Ising model on the centred rectangular lattice, with J₁, J₂, J₃, J₅ and J₇

The infinite centred rectangular lattice consists of the integer points (x, y) with x + y even, with metric R² = x² + 2y². Each site has a spin σ = ±1, and H = Σ J σᵢσⱼ, counting each pair once, with couplings labelled by symmetry class.

class | R² | example | pairs per site
1 | 3 | (0,0) to (1,1) | 2
2 | 4 | (0,0) to (2,0) | 1
3 | 8 | (0,0) to (0,2) | 1
5 | 12 | (0,0) to (2,2) | 2
7 | 19 | (0,0) to (1,3) | 2

Bound the ground-state energy per site, E₀, for (J₁, J₂, J₃, J₅, J₇) = (−8, 7, 2, 1, −1), (6, 1, 3, 2, −1), (4, 3, 1, 1, 1), (5, 2, 1, 2, −1), (−4, 1, 3, 1, 1), (−6, −1, 2, 1, 1), (5, −4, 3, 2, 1) and (3, 2, 1, −1, −1).

With spatial averages C = ⟨σᵢσⱼ⟩, the energy per site is E = 2J₁C₁ + J₂C₂ + J₃C₃ + 2J₅C₅ + 2J₇C₇. An inequality that holds in every state of a small cluster can be averaged over all the cluster's symmetry images. That makes it a linear constraint on these moments in any configuration, periodic or not. Below, a, b, c, … are the values on a cluster's sites, in order, and brackets give the classes of their pairs. Each step adds a constraint that the last optimum violates, and minimizes E again. The steps were picked from a wider search, with the final certificate known.

For (−8, 7, 2, 1, −1), E = −16C₁ + 7C₂ + 2C₃ + 2C₅ − 2C₇. Term by term, E ≥ −29 at the moments (C₁, C₂, C₃, C₅, C₇) = (1, −1, −1, −1, 1).
On the triangle a (0,0), b (2,0), c (1,1) [ac, bc in class 1; ab in 2], ⟨(a+b−c)²⟩ = 3 − 4C₁ + 2C₂ ≥ 1, as the sum is odd, so L₁ = 1 − 2C₁ + C₂ ≥ 0. It was −2 at the last optimum; now linear programming gives E ≥ −15 at (1, 1, −1, −1, 1).
On the straight row a (0,0), b (1,1), c (2,2) [ab, bc in 1; ac in 5], (a−b+c)² ≥ 1 gives L₂ = 1 − 2C₁ + C₅ ≥ 0. It was −2; now E ≥ −13 at (0, −1, −1, −1, 1).
On (0,0), (2,0), (1,3) [ab in 2; ac, bc in 7], (a+b−c)² ≥ 1 gives L₃ = 1 + C₂ − 2C₇ ≥ 0. It was −2; now E ≥ −11 at (1, 1, −1, 1, 1).
On (0,0), (1,1), (0,2) [ab, bc in 1; ac in 3], (a−b+c)² ≥ 1 gives L₄ = 1 − 2C₁ + C₃ ≥ 0. It was −2, but (0, −1, −1, −1, 0) still reaches −11.
On (0,0), (2,0), (0,2) [ab in 2; ac in 3; bc in 5], (a+b+c)² ≥ 1 gives L₅ = 1 + C₂ + C₃ + C₅ ≥ 0. It was −2; now E ≥ −29/3 at (1/3, −1/3, −1/3, −1/3, 1/3).
On a (0,0), b (2,0), c (1,1), d (0,2), e (1,3) [ac, bc, cd, de in 1; ab in 2; ad, ce in 3; bd in 5; ae, be in 7], ⟨(a+b−c+d−e)²⟩ = 5 − 8C₁ + 2C₂ + 4C₃ + 2C₅ − 4C₇ ≥ 1, so L₆ = 2 − 4C₁ + C₂ + 2C₃ + C₅ − 2C₇ ≥ 0. It was −4/3; now E ≥ −43/5 at (1/5, −3/5, 1/5, −3/5, 1/5).
On a (1,−1), b (0,0), c (2,0), d (0,2), e (2,2) [ab, ac in 1; bc, de in 2; bd, ce in 3; be, cd in 5; ad, ae in 7], ⟨(b+c+d+e−a)²⟩ = 5 − 4C₁ + 4C₂ + 4C₃ + 4C₅ − 4C₇ ≥ 1, so L₇ = 1 − C₁ + C₂ + C₃ + C₅ − C₇ ≥ 0. It was −2/5; now E ≥ −25/3 at (1/3, −1/3, −1/3, −1/3, −1/3).
The certificate is E + 25/3 = (17/3)L₁ + (2/3)L₂ + (2/3)L₆ + (2/3)L₇, in which no term is negative. From above, a search of periodic cells suggests σ = −1 only at (0,0), (4,0), (−1,1), (5,1), (0,2), (1,3), with periods (0,4), (6,2) (12-site cell). Per cell 8 of 24, 8 of 12, 4 of 12, 16 of 24 and 8 of 24 pairs are antiparallel, and the moments are (1/3, −1/3, 1/3, −1/3, 1/3), so E₀ = −25/3.
Relative to the ordering energy (a uniformly random configuration’s energy minus this one’s), 25/3, the gap went 248%, 80%, 56%, 32%, 32%, 16%, 3.2%, 0, and dropping one constraint reopens it to 128% (L₁), 8.0% (L₂), 8.0% (L₆) or 3.2% (L₇). The simpler choice of σ = +1 everywhere has moments (1, 1, 1, 1, 1), so the certificate's nonzero term is L₇ = 2, and it lies (2/3)·2 = 4/3 above the lower bound.

For (6, 1, 3, 2, −1), E = 12C₁ + C₂ + 3C₃ + 4C₅ − 2C₇. With L₁ to L₇, E ≥ −20 at (−1, 1, −1, −1, 1).
On the sites of L₂, (a+b+c)² ≥ 1 gives L₈ = 1 + 2C₁ + C₅ ≥ 0. It was −2; now E ≥ −12 at (−1, −1, −1, 1, 0).
On the sites of L₄, (a+b+c)² ≥ 1 gives L₉ = 1 + 2C₁ + C₃ ≥ 0. It was −2; now E ≥ −38/5 at (−1/5, 1, −3/5, −3/5, 1).
On (0,−2), (0,0), (1,1) [bc in 1; ab in 3; ac in 7], (a+b−c)² ≥ 1 gives L₁₀ = 1 − C₁ + C₃ − C₇ ≥ 0. It was −2/5; now E ≥ −15/2 at (−1/4, 1/2, −1/2, −1/2, 3/4).
The certificate is E + 15/2 = (3/4)L₃ + (1/4)L₇ + (15/4)L₈ + (5/2)L₉ + (1/4)L₁₀. Take σ = −1 only where 3x − y ≡ 0, 2, 6, 12 mod 16 (8-site cell). Per cell 10 of 16, 2 of 8, 6 of 8, 12 of 16 and 2 of 16 pairs are antiparallel, which matches the optimum, so E₀ = −15/2.
Relative to the ordering energy, 15/2, the gap went 167%, 60%, 1.3%, 0, and dropping one constraint reopens it to 17% (L₃), 1.3% (L₇), 87% (L₈), 60% (L₉) or 1.3% (L₁₀). For general couplings the multipliers are (J₁ + J₂ − J₃ − 2J₅ − 3J₇)/4 on L₃, (3J₂ + J₃ + 2J₅ + 3J₇ − J₁)/4 on L₇, (J₁ − 3J₂ − J₃ + 6J₅ − 3J₇)/4 on L₈, (J₁ + J₂ + J₃ − 2J₅ + J₇)/2 on L₉ and (J₃ + 2J₅ − J₁ − 5J₂ − 5J₇)/4 on L₁₀. Varying J₇ alone, the proof holds for −4/3 ≤ J₇ ≤ −4/5. Below −4/3 the structure is beaten by σ = −1 only where y ≡ 0 mod 3 (3-site cell), with moments (−1/3, 1, −1/3, −1/3, 1).

For (4, 3, 1, 1, 1), E = 8C₁ + 3C₂ + C₃ + 2C₅ + 2C₇. With L₁ to L₁₀, E ≥ −10 at (−1, −1, 1, 1, −1).
On the sites of L₁, (a+b+c)² ≥ 1 gives L₁₁ = 1 + 2C₁ + C₂ ≥ 0. It was −2; now E ≥ −20/3 at (−1/3, −1/3, −1/3, −1/3, −1).
On (0,−2), (2,0), (1,1) [bc in 1; ab in 5; ac in 7], (a+b+c)² ≥ 1 gives L₁₂ = 1 + C₁ + C₅ + C₇ ≥ 0. It was −2/3; now E ≥ −28/5 at (−1/5, −3/5, −3/5, 1/5, −1).
On the sites of L₃, (a+b+c)² ≥ 1 gives L₁₃ = 1 + C₂ + 2C₇ ≥ 0. It was −8/5; now E ≥ −16/3 at (−1/3, −1/3, −1/3, −1/3, −1/3).
On a (1,−1), b (0,0), c (2,0), d (1,1), e (0,2) [ab, ac, bd, cd, de in 1; bc in 2; ad, be in 3; ce in 5; ae in 7], ⟨(a+b+c+d+e)²⟩ = 5 + 10C₁ + 2C₂ + 4C₃ + 2C₅ + 2C₇ ≥ 1, so L₁₄ = 2 + 5C₁ + C₂ + 2C₃ + C₅ + C₇ ≥ 0. It was −4/3; now E ≥ −24/5 at (−1/5, −3/5, 1/5, −3/5, −1/5).
On the sites of L₇, ⟨(a+b+c+d+e)²⟩ = 5 + 4C₁ + 4C₂ + 4C₃ + 4C₅ + 4C₇ ≥ 1, so L₁₅ = 1 + C₁ + C₂ + C₃ + C₅ + C₇ ≥ 0. It was −2/5; now E ≥ −14/3 at (−1/3, −1/3, 1/3, −1/3, −1/3).
The certificate is E + 14/3 = (4/3)L₈ + (5/3)L₁₁ + (2/3)L₁₃ + (1/3)L₁₄ + (1/3)L₁₅. Take σ = −1 only where x + 3y ≡ 0, 2, 6 mod 12 (6-site cell). Per cell 8 of 12, 4 of 6, 2 of 6, 8 of 12 and 8 of 12 pairs are antiparallel, which matches the optimum, so E₀ = −14/3.
Relative to the ordering energy, 14/3, the gap went 114%, 43%, 20%, 14%, 2.9%, 0, and dropping one constraint reopens it to 43% (L₁₁), 7.1% (L₁₄) or 2.9% (L₁₅). Dropping just L₈ or L₁₃ costs nothing. As C₇ = −1/3 + (1/6)L₈ − (5/12)L₁₁ + (7/12)L₁₃ + (1/6)L₁₄ − (1/3)L₁₅, any configuration within ε of E₀ has −1/3 − ε ≤ C₇ ≤ −1/3 + (7/8)ε.

For (5, 2, 1, 2, −1), E = 10C₁ + 2C₂ + C₃ + 4C₅ − 2C₇. With L₁ to L₁₅, E ≥ −6 at (−1/2, 0, 0, 0, 1/2).
The certificate is E + 6 = (5/4)L₃ + (7/2)L₈ + (1/4)L₁₁ + (1/2)L₁₄. Take σ = −1 only where 3x − y ≡ 0, 2 mod 8 (4-site cell). Per cell 6 of 8, 2 of 4, 2 of 4, 4 of 8 and 2 of 8 pairs are antiparallel, which matches the optimum, so E₀ = −6.
Relative to the ordering energy, 6, dropping one constraint reopens the gap to 21% (L₃), 117% (L₈), 5.6% (L₁₁) or 5.6% (L₁₄). For general couplings the multipliers are (J₂ + J₃ + 2J₅ − J₁ − 3J₇)/4 on L₃, (J₁ − J₂ − J₃ + 2J₅ − J₇)/2 on L₈, J₁ − J₂ − 2J₅ − J₇ on L₉, (3J₁ + J₂ − 3J₃ − 6J₅ + J₇)/4 on L₁₁ and (J₂ + J₃ + 2J₅ + J₇ − J₁)/2 on L₁₄. Varying J₇ alone, the proof holds for −2 ≤ J₇ ≤ −1. Below −2 the structure is beaten by σ = −1 only where y ≡ 0 mod 3 (3-site cell), with moments (−1/3, 1, −1/3, −1/3, 1).

For (−4, 1, 3, 1, 1), E = −8C₁ + C₂ + 3C₃ + 2C₅ + 2C₇. With L₁ to L₁₅, E ≥ −11/2 at (1/4, 1/2, −1/2, −1/2, −3/4).
The certificate is E + 11/2 = (3/2)L₂ + (11/4)L₄ + (1/4)L₁₂ + (3/4)L₁₃ + (1/4)L₁₅. Take σ = −1 only where x + 3y ≡ 0, 2, 4, 6 mod 16 (8-site cell). Per cell 6 of 16, 2 of 8, 6 of 8, 12 of 16 and 14 of 16 pairs are antiparallel, which matches the optimum, so E₀ = −11/2.
Relative to the ordering energy, 11/2, dropping one constraint reopens the gap to 45% (L₂), 82% (L₄), 1.8% (L₁₂), 14% (L₁₃) or 1.8% (L₁₅). The simpler choice of σ = −1 only where y ≡ 0, 1, 2 mod 6 (6-site cell) has moments (1/3, 1, −1/3, −1/3, −1), so the certificate's nonzero term is L₁₅ = 2/3, and it lies (1/4)·(2/3) = 1/6 above the lower bound.

For (−6, −1, 2, 1, 1), E = −12C₁ − C₂ + 2C₃ + 2C₅ + 2C₇. With L₁ to L₁₅, E ≥ −11 at (1, 1, 1, 1, −1).
On the sites of L₁₂, (a−b+c)² ≥ 1 gives L₁₆ = 1 − C₁ − C₅ + C₇ ≥ 0. It was −2; now E ≥ −25/3 at (1/3, 1, −1/3, −1/3, −1).
The certificate is E + 25/3 = (10/3)L₂ + 2L₄ + (4/3)L₁₆ + (1 − C₂) + (2/3)(1 + C₇). Take σ = −1 only where y ≡ 0, 1, 2 mod 6 (6-site cell). Per cell 4 of 12, 0 of 6, 4 of 6, 8 of 12 and 12 of 12 pairs are antiparallel, which matches the optimum, so E₀ = −25/3.
Relative to the ordering energy, 25/3, the gap went 32%, 0, and dropping one constraint reopens it to 80% (L₂), 20% (L₄) or 32% (L₁₆). As C₃ = −1/3 − (2/3)L₂ + L₄ − (2/3)L₁₆ + (2/3)(1 + C₇), any configuration within ε of E₀ has −1/3 − (1/2)ε ≤ C₃ ≤ −1/3 + ε.

For (5, −4, 3, 2, 1), E = 10C₁ − 4C₂ + 3C₃ + 4C₅ + 2C₇. With L₁ to L₁₆, E ≥ −11 at (0, 1, −1, −1, 0).
The certificate is E + 11 = 2L₈ + 2L₉ + 2L₁₂ + 4(1 − C₂) + (1 + C₃). Take σ = −1 only where y ≡ 0, 1 mod 4 (4-site cell). Per cell 4 of 8, 0 of 4, 4 of 4, 8 of 8 and 4 of 8 pairs are antiparallel, which matches the optimum, so E₀ = −11.
Relative to the ordering energy, 11, dropping one constraint reopens the gap to 18% (L₈). Dropping just L₉ or L₁₂ costs nothing. For general couplings the multipliers are 2J₅ − 2J₇ on L₈, J₁ − 2J₅ + J₇ on L₉, 2J₇ on L₁₂, −J₂ on (1 − C₂) and J₃ + 2J₅ − J₁ − J₇ on (1 + C₃). Varying J₅ alone, the proof holds for 3/2 ≤ J₅ ≤ 3. Below 3/2 the structure is beaten by σ = −1 only where x ≡ 0 mod 2 (2-site cell), with moments (−1, 1, 1, 1, −1).

For (3, 2, 1, −1, −1), E = 6C₁ + 2C₂ + C₃ − 2C₅ − 2C₇. With L₁ to L₁₆, E ≥ −7 at (−1, 1, 1, 1, 1).
On the sites of L₁₂, (b+c−a)² ≥ 1 gives L₁₇ = 1 + C₁ − C₅ − C₇ ≥ 0. It was −2; now E ≥ −5 at (0, −1, −1, 1, 0).
The certificate is E + 5 = (1/2)L₃ + L₉ + (3/2)L₁₁ + L₁₇ + (1 − C₅). Take σ = −1 only where x − y ≡ 0 mod 4 (2-site cell). Per cell 2 of 4, 2 of 2, 2 of 2, 0 of 4 and 2 of 4 pairs are antiparallel, which matches the optimum, so E₀ = −5.
Relative to the ordering energy, 5, the gap went 40%, 0, and dropping one constraint reopens it to 13% (L₁₁) or 40% (L₁₇). Dropping just L₃ or L₉ costs nothing. As C₇ = −(1/4)L₃ + (1/4)L₁₁ − (1/2)L₁₇ + (1/2)(1 − C₅), any configuration within ε of E₀ has −(1/2)ε ≤ C₇ ≤ (1/2)ε.

The searches whose results were kept took 0.03 s, with candidate clusters and inequalities already listed.